Raising a lower bound for paired electrons, a few operators at a time: 10 electrons in 7 orbitals of nitrosamine with its N2–O bond stretched to 1.40 Å

Nitrosamine (H₂N₂O, SMILES NN=O, with its heavy atoms numbered from the left), with its N2–O bond stretched from 1.22 to 1.40 Å. It lies in the xy plane. Bond lengths in Å: N1–N2 1.31. We keep 10 electrons in 7 localized RHF/6-31G orbitals, and freeze the other 14. Filled in the mean field: 1 = σ(N1–N2), 2 = σ(N2–O), 3 = sp(N2), 4 = p(O), 5 = πz(N2–O). Empty: 6 = σ*(N2–O), 7 = σ*(N1–N2).

We keep only the states in which every orbital is empty or holds a pair (seniority zero), so that each orbital is a pseudospin. Let b_p remove the pair from orbital p, and n_p = b_p†b_p. Operators on different orbitals commute, b_p b_p = 0 and b_p b_p† = 1 − n_p. Then H = Σ ε_p n_p + Σ_(p<q) [V_pq n_p n_q + K_pq (b_p†b_q + b_q†b_p)], where ε is the energy of a pair, V the repulsion of two pairs and K the exchange integral. It is defined by these rounded values, in millihartree, and any others are zero.
ε1 = −9378, ε2 = −10821, ε3 = −8826, ε4 = −8690, ε5 = −8873, ε6 = −9077, ε7 = −7221
V12 = 1834, V13 = 1999, V14 = 1160, V15 = 1328, V16 = 1715, V17 = 2589, V23 = 1982, V24 = 2175, V25 = 2147, V26 = 2415, V27 = 1909, V34 = 1218, V35 = 1424, V36 = 1880, V37 = 2113, V45 = 2398, V46 = 2390, V47 = 1187, V56 = 2284, V57 = 1367, V67 = 1795
K12 = 21, K13 = 23, K14 = 2, K15 = 5, K16 = 20, K17 = 190, K23 = 25, K24 = 30, K25 = 41, K26 = 207, K27 = 24, K34 = 1, K35 = 16, K36 = 33, K37 = 44, K45 = 30, K46 = 30, K47 = 10, K56 = 27, K57 = 6, K67 = 24

E₀ is the lowest energy of this H for 5 pairs. Leaving out states can only raise the energy, so a lower bound for this H is not one for the whole active space. ⟨H⟩ is linear in the moments, the expectation values of normal-ordered products. As H is real, we can take the state to be real, so that a product and its adjoint have the same moment. Minimizing ⟨H⟩ over all values of the moments that meet a chosen set of necessary conditions is a semidefinite program, and gives a lower bound (the moment or sum-of-squares hierarchy, or bootstrap).

The conditions that we impose are:
- Products of occupations have the moments of some probability distribution over determinants with 5 pairs. Any other moment has the box bounds ±0.5.
- The square O†O has ⟨O†O⟩ ≥ 0 for every real combination O of the operators in a chosen basis, so that their moment matrix ⟨A†B⟩ is positive semidefinite. The basis can hold products of b, b† and n on up to two orbitals. The matrix has a block for each change in the number of pairs: b (with nb), b† (with nb†), b†b (with 1, n and nn), bb and b†b†. A moment enters the program when it first appears in H or in a condition, so a larger basis can bring new unknowns. So we test a candidate on the known part of its matrix, leaving out the operators whose products with it are new moments.

This H is small enough to diagonalize, so we do that first. To make a trial state, we take the main kets of the exact lowest state, and optimize and round their amplitudes. This trial state, which we don't normalize, gives an upper bound. Its kets list the orbitals that hold a pair.
ψ = 200|1 2 3 4 5⟩ − 22|1 3 4 5 6⟩ − 16|2 3 4 5 7⟩ − 5|1 2 3 4 6⟩ − 5|1 2 3 5 6⟩ − 4|1 2 4 5 7⟩ − 3|1 2 4 5 6⟩ + 2|3 4 5 6 7⟩ − |1 3 4 5 7⟩
Its energy is U ≈ −28963.023, and its correlation energy, counted from its first ket, is 40. The orbitals hold 1.99, 1.98, 2.00, 2.00, 2.00, 0.03 and 0.01 electrons, each rounded separately. By the gap we mean U minus the lower bound, and by a gain or loss a rise or fall of the lower bound. We also use E₀ to judge our progress and decide when to stop.

We start with an empty basis. The bound is then −29732.

At each step we look for single operators or small groups that would rule out the current minimizer, and shortlist them, mainly by cheap estimates that use ψ. We try each candidate by solving again, and keep the one that raises the bound most per operator. Those that we show or work through are picked afterwards: the winner, and a sample that favours large gains and violations. Choices are made before rounding, and ties or very near ties are broken arbitrarily. Gains, losses and computed bounds follow from the rounded gaps, so a very small gain or loss shows as zero. Moments, matrix entries, weights and other diagnostics are each rounded from unrounded values, so they can disagree in the last digits, or show as zero when small. Numbers are computed in floating point unless they are called proved. Proved bounds are rounded outwards, and the windows between them come from the printed numbers, as do percentages. By the minimizer we mean the optimal moments, taken near their analytic centre if they aren't unique.

The dual solution is a certificate: it writes ⟨H⟩ as the bound plus nonnegative terms, such as weighted squares. A term's slack is its value in ψ, so the slacks add up to the gap and show where the bound, or ψ, falls short. In a tight certificate, an operator's square can therefore have a large weight only if the operator nearly annihilates ψ. A certificate's split into squares isn't unique, so squares that we quote in different places can come from different splits.

Step 1. The gap is 769. We try 12 candidates, and show 9.
Terms with most slack, taking at most one from each block: 414(0.5 + ⟨b2†b6⟩) has 162; 380(0.5 + ⟨b1†b7⟩) has 160.
(a) The minimizer has ⟨b2†b4⟩ = −0.5 (0.00 in ψ; coefficient 60 in ⟨H⟩, counting every term with this moment), ⟨b1†b2⟩ = −0.5 (0.00 in ψ; coefficient 42 in ⟨H⟩), ⟨b1†b4⟩ = −0.5 (0.00 in ψ; coefficient 4 in ⟨H⟩), ⟨n1⟩ = 1, ⟨n2⟩ = 1 and ⟨n4⟩ = 1. For O = b1† + b2† + b4†,
⟨O†O⟩ = [1 − ⟨n1⟩] + [1 − ⟨n2⟩] + [1 − ⟨n4⟩] + 2⟨b1†b2⟩ + 2⟨b1†b4⟩ + 2⟨b2†b4⟩ = 0.00 + 0.00 + 0.00 − 1.00 − 1.00 − 1.00 = −3.00, against 0.03 in ψ.
Adding b1†, b2† and b4† would constrain ⟨b2†b4⟩, ⟨b1†b2⟩ and ⟨b1†b4⟩, whose box-bound terms have slack 30 + 21 + 2 = 53. They gain 53.
(b) The minimizer has ⟨b2†b6⟩ = −0.5 (−0.11 in ψ; coefficient 414 in ⟨H⟩), ⟨n6⟩ = 0 and ⟨n2n6⟩ = 0. For O = b2†b6 + 0.4 n2,
⟨O†O⟩ = [⟨n6⟩ − ⟨n2n6⟩] + 0.16⟨n2⟩ + 0.8⟨b2†b6⟩ = 0.00 + 0.16 − 0.40 = −0.24, against 0.083 in ψ.
Adding n2 and b2†b6 would constrain ⟨b2†b6⟩, whose box-bound term has slack 162. They gain 184.
(c) For O = n6b2† + 0.4 n2b6†,
⟨O†O⟩ = [⟨n6⟩ − ⟨n2n6⟩] + 0.16[⟨n2⟩ − ⟨n2n6⟩] + 0.8⟨b2†b6⟩ = 0.00 + 0.16 − 0.40 = −0.24, against 0.083 in ψ.
Adding n2b6† and n6b2† would constrain ⟨b2†b6⟩, whose box-bound term has slack 162. They gain 184.
Gains from other candidates: b6†b2 and n6 → 162; b2, b6 and b7 → 207; b1†, b2† and b5† → 67; b2†, b4† and b6† → 244; b2† and b6† → 184; b6† and n6b2† → 184.
We keep n2 and b2†b6. To see why b2†b6 and n2 go together, note that b2†b6|1 3 4 5 6⟩ = n2|1 2 3 4 5⟩. These kets have amplitudes −22 and 200 in ψ, so they cancel in b2†b6 + 0.11 n2. Its square averages to 0.00002 in ψ, against 0.012 for b2†b6 alone. The new certificate has n2 in the square of b2†b6 + 0.11 n2, with weight 1898, and its cross terms with n2 supply all of the coefficient 414 of ⟨b2†b6⟩ in ⟨H⟩.

Step 2. The gap is 585. We try 13 candidates, and show 9.
(a) The minimizer has ⟨b4†b5⟩ = −0.5 (0.00 in ψ; coefficient 60 in ⟨H⟩), ⟨b1†b4⟩ = −0.5 (0.00 in ψ; coefficient 4 in ⟨H⟩), ⟨b1†b5⟩ = −0.5 (0.00 in ψ; coefficient 10 in ⟨H⟩), ⟨n1⟩ = 1, ⟨n4⟩ = 1 and ⟨n5⟩ = 1. For O = b1† + b4† + b5†,
⟨O†O⟩ = [1 − ⟨n1⟩] + [1 − ⟨n4⟩] + [1 − ⟨n5⟩] + 2⟨b1†b4⟩ + 2⟨b1†b5⟩ + 2⟨b4†b5⟩ = 0.00 + 0.00 + 0.00 − 1.00 − 1.00 − 1.00 = −3.00, against 0.01 in ψ.
Adding b1†, b4† and b5† would constrain ⟨b4†b5⟩, ⟨b1†b5⟩ and ⟨b1†b4⟩, whose box-bound terms have slack 30 + 5 + 2 = 37. They gain 37.
(b) The minimizer has ⟨b6†b7⟩ = −0.5 (0.00 in ψ; coefficient 48 in ⟨H⟩), ⟨b1†b6⟩ = −0.5 (0.00 in ψ; coefficient 40 in ⟨H⟩), ⟨b1†b7⟩ = −0.5 (−0.08 in ψ; coefficient 380 in ⟨H⟩), ⟨n6⟩ = 0.01 and ⟨n7⟩ = 0. For O = b6 + b7 + 0.6 b1,
⟨O†O⟩ = ⟨n6⟩ + ⟨n7⟩ + 0.36⟨n1⟩ + 2⟨b6†b7⟩ + 1.2⟨b1†b6⟩ + 1.2⟨b1†b7⟩ = 0.01 + 0.00 + 0.36 − 1.00 − 0.60 − 0.60 = −1.83, against 0.28 in ψ.
Adding b1, b6 and b7 would constrain ⟨b1†b7⟩, ⟨b6†b7⟩ and ⟨b1†b6⟩, whose box-bound terms have slack 160 + 24 + 20 = 204. They gain 211.
(c) The minimizer has ⟨n1n7⟩ = 0. For O = b1†b7 + 0.4 n1,
⟨O†O⟩ = [⟨n7⟩ − ⟨n1n7⟩] + 0.16⟨n1⟩ + 0.8⟨b1†b7⟩ = 0.00 + 0.16 − 0.40 = −0.24, against 0.10 in ψ.
Adding n1 and b1†b7 would bring in the new moments ⟨n1b2†b6⟩, ⟨n2b1†b7⟩ and ⟨b1†b6†b2b7⟩, and constrain ⟨b1†b7⟩, whose box-bound term has slack 160. They gain 176, though neither helps alone.
Gains from other candidates: b2†b5 → 33; b1†, b3† and b4† → 26; b1†, b3† and b7† → 242; b1† and b7† → 176; b7† and n7b1† → 176; n1b7† and n7b1† → 176.
We keep n1 and b1†b7. Note that b1†b7|2 3 4 5 7⟩ = n1|1 2 3 4 5⟩. These kets have amplitudes −16 and 200 in ψ, so they cancel in b1†b7 + 0.08 n1. Its square averages to 0.000013 in ψ, against 0.0064 for b1†b7 alone. The new certificate has n1 in the square of b1†b7 + 0.08 n1, with weight 2427, and its cross terms with n1 supply all of the coefficient 380 of ⟨b1†b7⟩ in ⟨H⟩.

Step 3. The gap is 409. We try 17 candidates, and show 10.
Terms with most slack: 88(0.5 + ⟨b3†b7⟩) has 42; 82(0.5 + ⟨b2†b5⟩) has 41.
(a) The minimizer has ⟨b2†b4⟩ = −0.5 (0.00 in ψ; coefficient 60 in ⟨H⟩), ⟨b2†b5⟩ = −0.5 (0.00 in ψ; coefficient 82 in ⟨H⟩), ⟨b4†b5⟩ = −0.5 (0.00 in ψ; coefficient 60 in ⟨H⟩), ⟨n2⟩ = 0.99, ⟨n4⟩ = 1 and ⟨n5⟩ = 1. For O = b2† + b4† + b5†,
⟨O†O⟩ = [1 − ⟨n2⟩] + [1 − ⟨n4⟩] + [1 − ⟨n5⟩] + 2⟨b2†b4⟩ + 2⟨b2†b5⟩ + 2⟨b4†b5⟩ = 0.01 + 0.00 + 0.00 − 1.00 − 1.00 − 1.00 = −2.99, against 0.03 in ψ.
Adding b2†, b4† and b5† would constrain ⟨b2†b5⟩, ⟨b2†b4⟩ and ⟨b4†b5⟩, whose box-bound terms have slack 41 + 30 + 30 = 101. They gain 101.
(b) The minimizer has ⟨b1†b2⟩ = −0.5 (0.00 in ψ; coefficient 42 in ⟨H⟩), ⟨n1⟩ = 0.99 and ⟨n1n2⟩ = 0.98. For O = b2†b1 + 0.8 n2 − 0.6 n1,
⟨O†O⟩ = [⟨n1⟩ − ⟨n1n2⟩] + 0.64⟨n2⟩ + 0.36⟨n1⟩ + 1.6⟨b1†b2⟩ − 0.96⟨n1n2⟩ = 0.01 + 0.63 + 0.36 − 0.80 − 0.94 = −0.74, against 0.060 in ψ.
Adding b2†b1 would bring in the new moment ⟨n2b1†b6⟩, and constrain ⟨b1†b2⟩ and ⟨b1†b6⟩, whose box-bound terms have slack 21 + 20 = 41. It gains 20.
Gains from other candidates: the constant and b5†b2 → 41; b1†b2 → 20; b1†b6 → 17; b2†b5 → 32; b3, b6 and b7 → 86; b3†, b4† and b5† → 47; b4†, b5† and b6† → 85; n2b5† and n5b2† → 41.
We keep b2†, b4† and b5†.

In tables, O combines the new operators, and perhaps some already in the basis, so that its square has a negative average at the minimizer.

Step 4. The gap is 308. We try 30 candidates, and show 6.
The off-diagonal moments that lower the minimizer's energy most, relative to ψ, are ⟨b3†b7⟩ = −0.5 (−0.02 in ψ; coefficient 88 in ⟨H⟩), ⟨b3†b6⟩ = −0.5 (−0.01 in ψ; coefficient 66 in ⟨H⟩) and ⟨b4†b6⟩ = −0.5 (−0.02 in ψ; coefficient 60 in ⟨H⟩).
The minimizer has ⟨b4†b6⟩ = −0.5 (−0.02 in ψ; coefficient 60 in ⟨H⟩), ⟨n4⟩ = 1 and ⟨n6⟩ = 0.01. For O = b4† + 0.4 b6†,
⟨O†O⟩ = [1 − ⟨n4⟩] + 0.16[1 − ⟨n6⟩] + 0.8⟨b4†b6⟩ = 0.00 + 0.16 − 0.40 = −0.24, against 0.14 in ψ.
Adding b6† would constrain ⟨b4†b6⟩ and ⟨b5†b6⟩, whose box-bound terms have slack 29 + 26 = 55. It gains 55.
Other candidates:
add | O | ⟨O†O⟩ | in ψ | gain
b3, b6, b7 | b6 + b7 + 0.6 b3 | −1.8 | 0.34 | 86
b1† | b1† + b4† | −1.0 | 0.01 | 27
b1†, b3†, b7† | b3† + b4† + 0.9 b1† + 0.5 b7† | −3.6 | 0.17 | 171
b3†, b6†, b7† | b3† + b4† + 0.6 b6† + 0.6 b7† | −3.0 | 0.64 | 216
b6†, b7† | b4† + 0.5 b6† + 0.5 b7† | −0.75 | 0.47 | 98
We keep b3†, b6† and b7†.

Step 5. The gap is 91.8. We try 26 candidates, and show 10.
Slack in each block or other part of the certificate, leaving out any that rounds to zero: box bounds 92.
Terms with most slack: 46(0.5 + ⟨b1†b3⟩) has 23; 42(0.5 + ⟨b1†b2⟩) has 21.
(a) The minimizer has ⟨b1†b3⟩ = −0.5 (0.00 in ψ; coefficient 46 in ⟨H⟩), ⟨n1⟩ = 0.99 and ⟨n3⟩ = 1.00. For O = b1† + b3†,
⟨O†O⟩ = [1 − ⟨n1⟩] + [1 − ⟨n3⟩] + 2⟨b1†b3⟩ = 0.01 + 0.00 − 1.00 = −0.99, against 0.01 in ψ.
Adding b1† would constrain ⟨b1†b3⟩, ⟨b1†b2⟩, ⟨b1†b6⟩, ⟨b1†b5⟩ and ⟨b1†b4⟩, whose box-bound terms have slack 23 + 21 + 20 + 5 + 2 = 71. It gains 72.3.
(b) The minimizer has ⟨b6†b7⟩ = −0.5 (0.00 in ψ; coefficient 48 in ⟨H⟩), ⟨b1†b6⟩ = −0.5 (0.00 in ψ; coefficient 40 in ⟨H⟩), ⟨n6⟩ = 0.01, ⟨n7⟩ = 0.01 and ⟨b1†b7⟩ = −0.08. For O = b6 + 0.9 b7 + 0.4 b1,
⟨O†O⟩ = ⟨n6⟩ + 0.81⟨n7⟩ + 0.16⟨n1⟩ + 1.8⟨b6†b7⟩ + 0.8⟨b1†b6⟩ + 0.72⟨b1†b7⟩ = 0.01 + 0.01 + 0.16 − 0.90 − 0.40 − 0.06 = −1.18, against 0.12 in ψ.
Adding b1, b6 and b7 would constrain ⟨b6†b7⟩ and ⟨b1†b6⟩, whose box-bound terms have slack 20 + 20 = 40. They gain 35.8.
(c) The minimizer has ⟨n6n7⟩ = 0.00. For O = n6b7† + n7b6†,
⟨O†O⟩ = [⟨n6⟩ − ⟨n6n7⟩] + [⟨n7⟩ − ⟨n6n7⟩] + 2⟨b6†b7⟩ = 0.01 + 0.01 − 1.00 = −0.98, against 0.02 in ψ.
Adding n6b7† and n7b6† would bring in 8 new moments, and constrain ⟨b6†b7⟩, whose box-bound term has slack 20. They gain 19.9, and separately they gain 15.4 and 16.9.
Gains from other candidates: the constant, b1†b6 and b6†b7 → 37.9; the constant and b3†b1 → 22.9; b1†b2 → 20.5; b1†b3 → 19.2; n3b1† → 22.9; n4b1† → 1.9; n6b1† → 16.7.
We keep b1†. Note that b1†|2 3 4 5 7⟩ = b7†|1 2 3 4 5⟩. These kets have amplitudes −16 and 200 in ψ, so they cancel in b1† + 0.08 b7†. Its square averages to 0.000011 in ψ, against 0.0064 for b1† alone. The new certificate has b1† in the square of b1† + 0.08 b7† + 0.009 b3† + …, with weight 2428, and its cross terms with b1† supply all of the coefficient 46 of ⟨b1†b3⟩ in ⟨H⟩.

Step 6. The gap is 19.50. We try 16 candidates.
Slack by part: box bounds 19.0, determinants 0.1, b† 0.4.
Terms with most slack: 38(0.5 + ⟨b6†b7⟩) has 19.
As a check, we then solve for each operator not yet in block b†, with these gains: n1b2† → 0.00; n2b1† → 0.00; n1b3† → 0.00; n3b1† → 0.00; n1b4† → 0.00; n4b1† → 0.00; n1b5† → 0.00; n5b1† → 0.00; n1b6† → 0.00; n6b1† → 0.00; n1b7† → 0.00; n7b1† → 0.00; n2b3† → 0.00; n3b2† → 0.00; n2b4† → 0.00; n4b2† → 0.00; n2b5† → 0.00; n5b2† → 0.00; n2b6† → 0.00; n6b2† → 0.00; n2b7† → 0.00; n7b2† → 0.00; n3b4† → 0.00; n4b3† → 0.00; n3b5† → 0.00; n5b3† → 0.00; n3b6† → 0.00; n6b3† → 0.00; n3b7† → 0.00; n7b3† → 0.00; n4b5† → 0.00; n5b4† → 0.00; n4b6† → 0.00; n6b4† → 0.00; n4b7† → 0.00; n7b4† → 0.00; n5b6† → 0.00; n6b5† → 0.00; n5b7† → 0.00; n7b5† → 0.00; n6b7† → 14.48; n7b6† → 15.85.
The best of these is also the best of our candidates. We keep n7b6†.

Step 7. The gap is 3.65. We try 22 candidates.
Slack by part: determinants 0.06, b† 3.59.
As a check, we then solve for each operator not yet in block b†, with these gains: n1b2† → 0.00; n2b1† → 0.00; n1b3† → 0.00; n3b1† → 0.00; n1b4† → 0.00; n4b1† → 0.00; n1b5† → 0.00; n5b1† → 0.00; n1b6† → 1.95; n6b1† → 1.53; n1b7† → 0.00; n7b1† → 0.03; n2b3† → 0.00; n3b2† → 0.00; n2b4† → 0.00; n4b2† → 0.00; n2b5† → 0.00; n5b2† → 0.00; n2b6† → 0.00; n6b2† → 0.00; n2b7† → 0.00; n7b2† → 0.00; n3b4† → 0.00; n4b3† → 0.00; n3b5† → 0.00; n5b3† → 0.00; n3b6† → 0.04; n6b3† → 0.07; n3b7† → 0.00; n7b3† → 0.02; n4b5† → 0.00; n5b4† → 0.00; n4b6† → 0.00; n6b4† → 0.00; n4b7† → 0.00; n7b4† → 0.00; n5b6† → 0.00; n6b5† → 0.00; n5b7† → 0.00; n7b5† → 0.00; n6b7† → 2.80.
The best of these is also the best of our candidates. We keep n6b7†.

If a square averages to −v at the minimizer, forcing it up to zero should raise the bound by about kv²/2, where k is its stiffness. A new operator often gains more than that, since it allows other squares too. One extra solve gives the stiffness of every square: 1/k = gᵀ(∇²Φ)⁻¹g, where g is the gradient of that average with respect to the independent moments, and Φ = −μ Σ log det is the interior-point solver's barrier, summed over the blocks and scalar inequalities, at the central path's point with μ = gap/200. These estimates can be a poor guide, so we leave them out at steps where box bounds account for much of the gap, and out of a step's table, or its set of worked examples, if that has an estimate far above the gap.

Step 8. The gap is 0.849. We try 22 candidates, and show 7.
Terms with most slack: the square of b3† + 0.82 b2† + 0.76 b4† + 0.54 n7b6† + … with weight 84 has 0.43.
Off the diagonal, the energy is lowered most by ⟨b6†b7⟩ = −0.009 (0.001 in ψ; coefficient 48 in ⟨H⟩), ⟨b2†b7⟩ = −0.010 (−0.005 in ψ; coefficient 48 in ⟨H⟩), ⟨b1†b6⟩ = −0.006 (0.000 in ψ; coefficient 40 in ⟨H⟩) and ⟨b4†b7⟩ = −0.009 (0.000 in ψ; coefficient 20 in ⟨H⟩).
add | lowest eigenvector of the enlarged matrix | eigenvalue −v | eigenvector's square in ψ | k | kv²/2 | gain
b6†b2, n6, b6†b7 | 0.8 n6 + 0.6 b6†b7 + 0.09 b6†b2 | −0.0064 | 0.0038 | 79000 | 1.6 | 0.237
b7†b1, b7†b6, n7 | 0.9 n7 + 0.5 b7†b6 + 0.07 b7†b1 | −0.0050 | 0.0039 | 100000 | 1.3 | 0.283
b2, b6, b7 | 0.8 b6 + 0.6 b7 + 0.09 b2 | −0.0063 | 0.0039 | 52000 | 1.0 | 0.227
n1b6† | 0.6 b6† − 0.6 n7b6† − 0.6 n1b6† + 0.07 b2† + … | −0.000025 | 0.00016 | 490000 | <0.001 | 0.158
n6b3† | 0.9 b3† − 0.5 n6b3† + … | −0.00028 | 0.000004 | 2800000 | 0.11 | 0.035
n6b5† | 0.9 b5† − 0.5 n6b5† + … | −0.000015 | 0.000018 | 47000000 | 0.005 | 0.012
b3†b6†, b6†b7† | b3†b6† + 0.022 b6†b7† | −0.00045 | 0.000002 | 1100000 | 0.11 | 0.035
We keep n1b6†. Note that n1b6†|1 2 3 4 5⟩ = b6†|1 2 3 4 5⟩. So this ket of ψ is annihilated by n1b6† − b6†. Its square averages to 0.006 in ψ, against 1.0 for n1b6† alone. The new certificate has n1b6† in the square of b1† + 0.45 b6† − 0.45 n7b6† − 0.44 n1b6† + …, with weight 442.

Step 9. The gap is 0.691. We try 22 candidates, and show 8.
(a) The minimizer has ⟨b6†b7⟩ = −0.0073 (0.001 in ψ; coefficient 48 in ⟨H⟩), ⟨n1⟩ = 0.9938, ⟨n7⟩ = 0.0063, ⟨n1n7⟩ = 0.0002, ⟨n6n7⟩ = 0.001 and ⟨n1b6†b7⟩ = −0.0010. For O = b7† − n1b7† + 0.8 n7b6†,
⟨O†O⟩ = [1 − ⟨n7⟩] + [⟨n1⟩ − ⟨n1n7⟩] + 0.64[⟨n7⟩ − ⟨n6n7⟩] − 2[⟨n1⟩ − ⟨n1n7⟩] + 1.6⟨b6†b7⟩ − 1.6⟨n1b6†b7⟩ = 0.9937 + 0.9936 + 0.0034 − 1.9872 − 0.0117 + 0.0016 = −0.0066, against 0.0043 in ψ.
Adding n1b7† would bring in 4 new moments, and give the enlarged matrix the lowest eigenvalue −0.0038, whose eigenvector's square has stiffness 6800, which suggests a gain of 0.049. It gains 0.127.
(b) The minimizer has ⟨b6†b7⟩ = −0.007 (0.001 in ψ; coefficient 48 in ⟨H⟩). For A = b1†b6, B = b1†b7 and C = n1,
⟨A†A⟩ = ⟨n6⟩ − ⟨n1n6⟩ = 0.001
⟨A†B⟩ = ⟨b6†b7⟩ − ⟨n1b6†b7⟩ = −0.0063, ⟨B†B⟩ = ⟨n7⟩ − ⟨n1n7⟩ = 0.006
⟨A†C⟩ = ⟨b1†b6⟩ = −0.007, ⟨B†C⟩ = ⟨b1†b7⟩ = −0.078, ⟨C†C⟩ = ⟨n1⟩ = 0.99
So O = A + B + 0.1C has ⟨O†O⟩ = −0.013, against 0.0005 in ψ.
Adding b1†b6 would bring in the new moments ⟨n2b1†b6⟩ and ⟨n6b1†b2⟩, and give eigenvalue −0.0065 and stiffness 6700, so we expect 0.14. It gains 0.147.
Gains from other candidates: b6†b2, n6 and b6†b7 → 0.088; b2, b6 and b7 → 0.080; n6b1† → 0.003; n7b2† → 0.006; n6b3† → 0.006; b1†b6†, b1†b7† and b6†b7† → 0.178.
We keep b1†b6. The new certificate has b1†b6 in the square of b1†b7 + 0.32 b1†b6 + 0.08 n1, with weight 66, and its cross terms with b1†b6 supply 43 of the coefficient 48 of ⟨b6†b7⟩ in ⟨H⟩.

Step 10. The gap is 0.544. We try 26 candidates, and show 7.
Slack by part: determinants 0.02, b† 0.52.
Off the diagonal, the energy is lowered most by ⟨b2†b7⟩ = −0.011 (−0.005 in ψ; coefficient 48 in ⟨H⟩), ⟨b1†b6⟩ = −0.006 (0.000 in ψ; coefficient 40 in ⟨H⟩), ⟨b4†b7⟩ = −0.009 (0.000 in ψ; coefficient 20 in ⟨H⟩) and ⟨b3†b7⟩ = −0.0217 (−0.0196 in ψ; coefficient 88 in ⟨H⟩).
add | eigenvector | −v | in ψ | k | kv²/2 | gain
b3†b1, n3 | 0.9 b3†b1 + 0.3 n1 − 0.3 n3 | −0.00025 | 0.00024 | 200000 | 0.006 | 0.005
n7b1† | 0.8 b1† − 0.5 n7b1† + 0.03 b7† + … | −0.000026 | 0.000032 | 67000000 | 0.023 | 0.022
n2b6† | 0.7 b2† + 0.5 n2b6† − 0.4 b6† − 0.1 b1† + … | −0.0000082 | 0.000035 | 23000 | <0.001 | 0.000
n6b2† | 0.8 b2† − 0.5 n6b2† − 0.1 b1† + … | −0.000078 | 0.000034 | 710000 | 0.002 | 0.063
n7b2† | 0.8 n7b2† + 0.5 b2† + 0.09 n7b6† + 0.06 b6† + … | −0.00030 | 0.000093 | 3500 | <0.001 | 0.000
n7b4† | 0.9 n7b4† + 0.5 b4† + … | −0.00015 | 0.00018 | 280000 | 0.003 | 0.004
b1†b6†, b6†b7† | b1†b6† + 0.08 b6†b7† | −0.00034 | 0.000005 | 8800 | 0.001 | 0.009
We keep n6b2†. The new certificate has n6b2† in the square of n6b2† − 0.58 b2† + 0.05 b6† + …, with weight 4488, and its cross terms with n6b2† supply all of the coefficient 414 of ⟨b2†b6⟩ in ⟨H⟩.

Step 11. The gap is 0.481. We try 24 candidates, and show 11.
Terms with most slack: the square of b1† − 0.84 b4† − 0.72 b2† − 0.54 b3† + … with weight 480 has 0.20.
(a) For A = n1b3†, B = b1† and C = n1b6†,
⟨A†A⟩ = ⟨n1⟩ − ⟨n1n3⟩ = 0.00019
⟨A†B⟩ = ⟨b1†b3⟩ = 0.0018, ⟨B†B⟩ = 1 − ⟨n1⟩ = 0.0061
⟨A†C⟩ = ⟨n1b3†b6⟩ = −0.015, ⟨B†C⟩ = ⟨b1†b6⟩ = −0.01, ⟨C†C⟩ = ⟨n1⟩ − ⟨n1n6⟩ = 0.98
So O = A − 0.3B + 0.01C has ⟨O†O⟩ = −0.00048, against 0.000049 in ψ.
Adding n1b3† would bring in 7 new moments, and give eigenvalue −0.00075 and stiffness 88000, so we expect 0.025. It gains 0.016.
(b) The minimizer has ⟨n4n6⟩ = 0.01258 (0.01279 in ψ) and ⟨b4†b7⟩ = −0.010 (0.000 in ψ; coefficient 20 in ⟨H⟩). For A = b4†, B = n6b4† and C = b7†,
⟨A†A⟩ = 1 − ⟨n4⟩ = 0.00079
⟨A†B⟩ = ⟨n6⟩ − ⟨n4n6⟩ = 0.000791, ⟨B†B⟩ = ⟨n6⟩ − ⟨n4n6⟩ = 0.00079
⟨A†C⟩ = ⟨b4†b7⟩ = −0.0095, ⟨B†C⟩ = ⟨n6b4†b7⟩ = −0.0001, ⟨C†C⟩ = 1 − ⟨n7⟩ = 0.99
So O = A − 0.9B + 0.01C has ⟨O†O⟩ = −0.000083, against 0.00011 in ψ.
Adding n6b4† would bring in the new moments ⟨n6b1†b4⟩, ⟨n6b3†b4⟩ and ⟨n6b4†b5⟩, and give eigenvalue −0.000056 and stiffness 14000000, so we expect 0.022. It gains 0.052.
(c) For A = b1†b7† and B = b6†b7†,
⟨A†A⟩ = 1 − ⟨n1⟩ − ⟨n7⟩ + ⟨n1n7⟩ = 0
⟨A†B⟩ = ⟨b1†b6⟩ − ⟨n7b1†b6⟩ = −0.0064, ⟨B†B⟩ = 1 − ⟨n6⟩ − ⟨n7⟩ + ⟨n6n7⟩ = 0.98
So O = A + 0.007B has ⟨O†O⟩ = −0.000042, against 0.000048 in ψ.
Adding b1†b7† and b6†b7† would give eigenvalue −0.000042 and stiffness 25000000, so we expect 0.022. They gain 0.023.
Gains from other candidates: the constant, b3†b1 and b6†b1 → 0.016; b7†b6 → 0.001; n2b1† → 0.000; n6b1† → 0.012; n7b1† → 0.023; n7b2† → 0.000; n7b4† → 0.005; b1†b6† and b6†b7† → 0.012.
We keep n6b4†.

Step 12. The gap is 0.429. We try 23 candidates, and show 7.
add | eigenvector | −v | in ψ | k | kv²/2 | gain
1, b3†b1, b6†b1 | 0.9 b3†b1 + 0.2 n1 − 0.2 + … | −0.00048 | 0.000007 | 230000 | 0.026 | 0.017
n1n7 | 0.9 b1†b7 + 0.3 b1†b6 − 0.2 n1n7 + 0.07 n1 | −0.000014 | 0.000036 | 1800000 | <0.001 | 0.002
n1b3† | 0.8 n1b3† + 0.5 b3† − 0.3 b1† + … | −0.00077 | 0.000013 | 88000 | 0.026 | 0.017
n1b4† | 0.6 n1b4† − 0.6 b4† − 0.5 n6b4† − 0.03 b6† + … | −0.0000038 | 0.0000064 | 1400000 | <0.001 | 0.001
n6b1† | 0.8 b1† − 0.5 n6b1† + 0.07 b7† − 0.04 n6b7† + … | −0.00026 | 0.000009 | 26000 | 0.001 | 0.013
n7b1† | 0.8 b1† − 0.5 n7b1† + 0.03 b7† + … | −0.000026 | 0.000032 | 68000000 | 0.023 | 0.023
n7b3† | 0.9 b3† − 0.5 n7b3† + … | −0.00015 | 0.000002 | 1700000 | 0.019 | 0.009
We keep n7b1†.

With 18 operators added, the bound is −28963.429 and the gap is 0.406. We stop here to keep the program small.

Gains from completing one block: b†b → 0.185; b → 0.184; b† → 0.077; bb → 0.068; b†b† → 0.030.
Putting every allowed operator into the basis would leave a gap of 0.221.

For a proof in whole numbers, we take the conditions that we chose, and leave out operators or split blocks wherever that loses little. We then search for whole numbers near their sum-of-squares certificate for 10⟨H⟩, by lattice reduction and simulated annealing. Each Gram matrix Z below is given by its lower triangle. It is positive semidefinite, since in Gaussian elimination every pivot is positive, and so Σ Z_AB ⟨A†B⟩ ≥ 0.

b1†b7: 7261
b1†b6: 219 66
n1: 571 18 45
Pivots: 7261, 59, 0.09

n7b1†: 46031
n6b2†: 0 44699
n6b4†: 0 573 32439
b1†: −29031 0 0 29012
b2†: 0 −25702 −286 210 25667
b4†: 0 −287 −22688 20 300 22686
b3†: 0 0 0 230 250 10 18979
b5†: 0 0 0 50 410 300 160 9165
b6†: −450 2058 291 146 12 9 330 270 1555
n1b6†: 297 0 0 36 0 0 0 0 −1311 1311
n7b6†: 303 0 0 −150 0 0 0 0 −1280 1279 1269
b7†: 1323 −217 −97 6 240 100 440 60 −13 24 10 116
n6b7†: −3 469 211 3 −252 −114 0 0 −169 195 193 −3 37
Pivots: 46031, 44699, 32432, 10703, 10884, 6815, 18969, 9136, 1305, 0.01, 18, 0.09, 1.0

Subtract the averages of all these from 10⟨H⟩. For example, these coefficients of 10⟨H⟩ split as follows:
⟨b1†b7⟩: 3800 = 1142 (b†b) + 2658 (b†)
⟨b2†b6⟩: 4140 = 4140 (b†)
⟨b3†b7⟩: 880 = 880 (b†)
⟨b4†b6⟩: 600 = 600 (b†)
⟨b5†b6⟩: 540 = 540 (b†)
The part of the remainder that has only occupations is −107180 − 63502⟨n1⟩ − 82543⟨n2⟩ − 69281⟨n3⟩ − 64214⟨n4⟩ − 79565⟨n5⟩ − 69670⟨n6⟩ − 66033⟨n7⟩ + 18340⟨n1n2⟩ + 19990⟨n1n3⟩ + 11600⟨n1n4⟩ + 13280⟨n1n5⟩ + 15905⟨n1n6⟩ + 18562⟨n1n7⟩ + 19820⟨n2n3⟩ + 21750⟨n2n4⟩ + 21470⟨n2n5⟩ + 17445⟨n2n6⟩ + 19090⟨n2n7⟩ + 12180⟨n3n4⟩ + 14240⟨n3n5⟩ + 18800⟨n3n6⟩ + 21130⟨n3n7⟩ + 23980⟨n4n5⟩ + 10963⟨n4n6⟩ + 11870⟨n4n7⟩ + 22840⟨n5n6⟩ + 13670⟨n5n7⟩ + 16690⟨n6n7⟩ + 2558⟨n1n6n7⟩.
Its lowest values on determinants are −289635 on n1n2n3n4n5, −289634 on n1n3n4n5n6, −289616 on n2n3n4n5n7, −289611 on n1n2n3n5n6, −289597 on n1n2n3n4n6 and −289580 on n3n4n5n6n7.
Every other moment cancels.
So E₀ ≥ −289635/10. The computed bound was −28963.429, so this shorter proof gives up 0.071.

With the trial state, we have proved −28963.500 ≤ E₀ ≤ −28963.022, a window of 0.478, or 1.2% of ψ's correlation energy. Our earlier diagonalization gave E₀ ≈ −28963.244, so the lower bound is off by 0.256 and the upper by 0.222.